Ground state of 26 particles with the Riesz repulsion 1/r² on a cone

26 identical classical particles lie on the cone z = 4ρ, ρ ≤ 1 (ρ is the distance from the z axis). Each of the 325 pairs adds v = 1/r², with r the straight-line distance. Enclose the lowest energy E₀ over all configurations.

Bounds are rounded outwards (lower ones down, upper ones up). Gaps come from the printed bounds.

The tangent in r² at r = 3.06 gives v ≥ 0.21359 − 0.011406r² (rounded outwards). All points lie in a ball of squared radius 289/64, so Σ_pairs r² ≤ 3052.5625, and E₀ ≥ 34. A regular 26-gon at ρ = 1 has the distances 0.241, 0.479, 0.709, 0.929, 1.136, 1.326, 1.497, 1.646, 1.771, 1.87, 1.942, 1.985, 2. Unrounded, they give v = 17.2, 4.37, 1.99, 1.16, 0.775, 0.569, 0.446, 0.369, 0.319, 0.286, 0.265, 0.254, 0.250, so E₀ ≤ 732.

The best of 600 numerical descents (point group Cs), with its particles grouped by place on the meridian, and with distances and energies from the unrounded positions:
particles | ρ | z | azimuths φ (°) | nearest r | Σv within
1 | 0 | 0 | – | 0.52 | 0
1 | 0.126 | 0.504 | 144 | 0.52 | 0
1 | 0.238 | 0.951 | 324 | 0.576 | 0
1 | 0.314 | 1.256 | 144 | 0.631 | 0
2 | 0.417 | 1.669 | 29 259 | 0.744 | 1.741
1 | 0.52 | 2.081 | 144 | 0.823 | 0
3 | 0.59 to 0.61 | 2.34 to 2.43 | 62 226 324 | 0.82 to 0.87 | 3.149
1 | 0.742 | 2.969 | 144 | 0.78 | 0
5 | 0.79 to 0.81 | 3.15 to 3.23 | 24 88 200 264 324 | 0.78 to 0.79 | 8.852
10 | 1 | 4 | 0 36 72 108 144 179 216 252 288 324 | 0.61 to 0.62 | 41.256
Pairs between rows add 122.935. The total, verified and rounded up, gives E₀ ≤ 177.933.

Let K(x, x′) = Σ_m K_m(s, s′) cos m(φ − φ′), s being the place on the meridian. If each K_m is a positive semidefinite form in a few functions of s, then Σ_ij K, with i = j included, is a sum of squares. Subtracting it and sharing the one-body terms among the pairs gives E₀ ≥ 325 min [v − 2K(x, x′) + W(x) + W(x′)] with W = −K(x, x)/25. With functions adapted to the trial configuration above, a semidefinite program picks K at sampled positions, and the minimum is then bounded rigorously on small cells that cover all positions. Its dual, the relaxed optimum, is a pair distribution that no configuration need have. The table gives its (uncertified) particle count and mean z in zones cut midway between the rows above. Gaps are relative to 26a|v′(a)| = 133, with a = 0.625 the median nearest distance.
functions for m = 0, 1, … | relaxed optimum | lower bound | gap | seconds
6 3 2 | 3.45 at ≈0, 0.02 at 0.4, 0.88 at 0.94, 1.96 at 1.36, 1.07 at 1.69, 0.92 at 2.12, 2.57 at 2.5, 0.05 at 2.89, 2.71 at 3.21, 12.37 at 3.99 | 129.3 | 37% | 6.1
8 5 3 2 1 | 1.96 at ≈0, 0.41 at 0.63, 1.17 at 0.9, 1.41 at 1.22, 0.97 at 1.77, 1.79 at 1.98, 0.96 at 2.34, 3.94 at 2.81, 1.84 at 3.19, 11.55 at 4 | 158.5 | 15% | 6.6
11 8 6 4 3 2 1 | 1.25 at ≈0, 1.41 at 0.67, 0.32 at 0.86, 1.28 at 1.35, 1.44 at 1.59, 1.36 at 2.02, 2.94 at 2.39, 2.19 at 3.01, 3.37 at 3.19, 10.44 at 3.99 | 173.14 | 3.6% | 9.6
13 12 10 9 7 5 4 2 2 1 | 1.07 at ≈0, 1.11 at 0.54, 0.99 at 1.01, 1 at 1.27, 2.21 at 1.73, 0.51 at 2.01, 3.67 at 2.44, 0.47 at 2.89, 5.37 at 3.22, 9.6 at 4 | 175.97 | 1.5% | 22
13 12 12 11 10 8 6 5 3 2 1 1 | 1.06 at ≈0, 1.11 at 0.54, 0.89 at 1, 1.09 at 1.25, 2.18 at 1.72, 0.56 at 2.02, 3.69 at 2.44, 0.42 at 2.91, 5.44 at 3.22, 9.56 at 4 | 176.065 | 1.4% | 32

A harmonic costs nothing on a thin ring where its own sum vanishes. On the trial's largest row, the unrounded angles give Σ_ij cos m(φ − φ′) = 0.0001, 0.0007, 0.002, 0.002, 3×10⁻⁶, 0.005, 0.01, 0.01, 0.01, 99.86, 0.01 for m = 1 to 11. Most of the best kernel's gap of 1.868 is lost in passing from sampled positions to whole cells.

The number n of particles with z < 3.625 is 16 in the trial and 16.44 in the best kernel's relaxed optimum. Once n is fixed, pairs with two, one or no particles there can have separate minima. For n = 16 a new kernel gives 120 × 0.517026 + 160 × 0.555647 + 45 × 0.576413 ≥ 176.885. One more kernel is made for n = 0 to 15 together and one for n = 17 to 26 together (58 s in all), and each n takes the best bound from any kernel, the earlier ones included:
n | E, at least
0 to 13 | 182.195
14 | 180.185
15 | 178.235
16 | 176.885
17 | 177.003
18 | 177.947
19 to 26 | 178.907
Bounds above 177.933 rule out all but n = 16 and 17 for a ground state. In all, 176.885 ≤ E₀ ≤ 177.933, a gap of 0.79% against the tangent's 108%.